Ground-state bootstrap of coupled anharmonic modes

On the whole of ℝ², with ħ = 1, H = ½(p_x² + p_y²) + V and
  V = 0.5x² + 0.25x⁴ + 0.5y² + 0.25y⁴ − 0.5x³ − 0.25xy².
Bound the ground energy E₀ on both sides.

Bounds, including derived ones, are rounded outwards (lower ones down, upper ones up). Widths, growth factors and percentages come from the printed numbers, and keep two significant digits.

The ground state is invariant under y → −y. The partial derivatives of V are
  V_x = x³ − 1.5x² − 0.25y² + x
  V_y = y³ − 0.5xy + y
Stationarity, ⟨[H, O]⟩ = 0, gives
  O = xp_x: ⟨p_x²⟩ = ⟨x⁴⟩ − 1.5⟨x³⟩ − 0.25⟨xy²⟩ + ⟨x²⟩
  O = yp_y: ⟨p_y²⟩ = ⟨y⁴⟩ − 0.5⟨xy²⟩ + ⟨y²⟩
  O = p_x: ⟨x³⟩ − 1.5⟨x²⟩ − 0.25⟨y²⟩ + ⟨x⟩ = 0
So E₀ = ⟨ε⟩, with ε = 0.75x⁴ + 0.75y⁴ − 1.25x³ − 0.625xy² + x² + y².

Every state has ⟨O†O⟩ ≥ 0, and the ground state also has ⟨O†[H, O]⟩ ≥ 0, as O cannot lower its energy. For O = ∂_x + W, with a polynomial W, these are ⟨P⟩ ≥ 0 and ⟨N⟩ ≥ 0, where
  P = xV_x + W² − W_x, N = ½V_xx − 2WV_x + 0.5|∇W|², and likewise in the other variables.

From below:
  O = ∂_x − 0.2 + x − 0.1x² − 0.3y²: P₁ = 1.01x⁴ + 0.06x²y² + 0.09y⁴ − 1.7x³ − 0.85xy² + 2.04x² + 0.12y² − 0.2x − 0.96
  O = ∂_y + 1.1y: P₂ = y⁴ − 0.5xy² + 2.21y² − 1.1
  ε − 0.5P₁ − 0.5P₂ = 0.245x⁴ − 0.03x²y² + 0.205y⁴ − 0.4x³ + 0.05xy² − 0.02x² − 0.165y² + 0.1x + 1.03
This equals 0.905 + vᵀGv, where the positive pivots of G's Gaussian elimination show that it is a sum of squares:
  v = (y², x², x, 1), G = [0.205, −0.015, 0.025, −0.0825; −0.015, 0.245, −0.2, −0.105; 0.025, −0.2, 0.19, 0.05; −0.0825, −0.105, 0.05, 0.125], pivots ≈ 0.21, 0.24, 0.026, 0.0062
Hence E₀ ≥ 0.905.

From above:
  O = ∂_x + 1.6x: N₃ = −3.2x⁴ + 4.8x³ + 0.8xy² − 1.7x² − 1.5x + 1.78
  O = ∂_y + 1.6y: N₄ = −3.2y⁴ + 1.6xy² − 1.7y² − 0.25x + 1.78
  −ε − 0.34N₃ − 0.36N₄ − 0.16V_x = 0.338x⁴ + 0.402y⁴ − 0.542x³ − 0.223xy² − 0.182x² − 0.348y² + 0.44x − 1.246
This equals −1.47 + vᵀGv:
  v = (y², x², x, 1), G = [0.402, 0, −0.1115, −0.174; 0, 0.338, −0.271, −0.216; −0.1115, −0.271, 0.25, 0.22; −0.174, −0.216, 0.22, 0.224], pivots ≈ 0.40, 0.34, 0.0018, 0.0095
Hence E₀ ≤ 1.47.

Give weight 1 to x and y and weight 2 to each momentum. Both conditions, for all O up to a total weight, and stationarity, for products of two such O, form a semidefinite program in the moments. Its least and greatest ⟨H⟩ bound E₀, and its duals are checked exactly. The width between the bounds is relative to the zero-point energy, E₀ − min V ≈ 1.12.

constraints | free moments | lower | upper | width | seconds
⟨V⟩ with position moments only | 8 | −0.0001 | none | — | 0.01
weight 2, without ⟨O†[H, O]⟩ ≥ 0 | 7 | 0.941 | none | — | 0.02
weight 2 (8 operators) | 10 | 0.941 | 1.446 | 0.45 | 0.02
weight 3 (16 operators) | 20 | 1.1172 | 1.136 | 0.017 | 0.05
weight 4 (30 operators) | 30 | 1.1187951 | 1.11903 | 2.1×10⁻⁴ | 0.1
weight 5 (50 operators) | 48 | 1.11880192 | 1.11880216 | 2.1×10⁻⁷ | 0.4

Trial states give E₀ ≤ 1.1204 (Hartree product) and E₀ ≤ 1.11880194 (44 oscillator states a variable). The bootstrap's upper bound passes the first at weight 4.

With constraints left out at weight 4, each bound's distance from the opposite end of the best interval, [1.11880192, 1.11880194], grows by the factor in brackets:

restriction | lower | upper
momenta appear in no product | 1.1142 (×670) | 1.420 (×1300)
no product of two momenta | 1.118754 (×7.0) | 1.11908 (×1.2)
⟨O†O⟩ only without momenta | 1.024 (×14000) | 1.157 (×170)
⟨O†[H, O]⟩ ≥ 0 only to weight 3, stationarity kept | 1.1174 (×200) | 1.136 (×75)
no O of weight 4 acts on x | 1.11781 (×150) | 1.130 (×49)

The same constraints bound other means. The further columns are uncertified.

mean of | certified at weight 4 | a loose optimum at weight 2, without ⟨O†[H, O]⟩ ≥ 0 | Hartree product state
x | [0.38661, 0.38704] | 0.43 | 0.39
x² | [0.5713, 0.5724] | 0.74 | 0.57
y² | [0.37135, 0.37164] | 0.45 | 0.37
x²y² | [0.22322, 0.22414] | 0.33 | 0.21
x⁴ | [0.91628, 0.91713] | 0.95 | 0.91
p_x² | [0.60351, 0.60383] | 0.45 | 0.60

The covariance of x² and y² is in [0.0104, 0.0120], so they are correlated. O = y + 0.09xy + 0.01x²y − 0.04y³ has zero mean, ⟨O[H, O]⟩ ≤ 0.5016 and ⟨O²⟩ ≥ 0.3747, so E₁ − E₀ ≤ 1.339 (diagonalization gives 1.173). A Gaussian with variances 0.41 and 0.36, centred at (0.39, 0), gives E₀ ≤ 1.1312, above the best upper bound by 1.1% of the zero-point energy.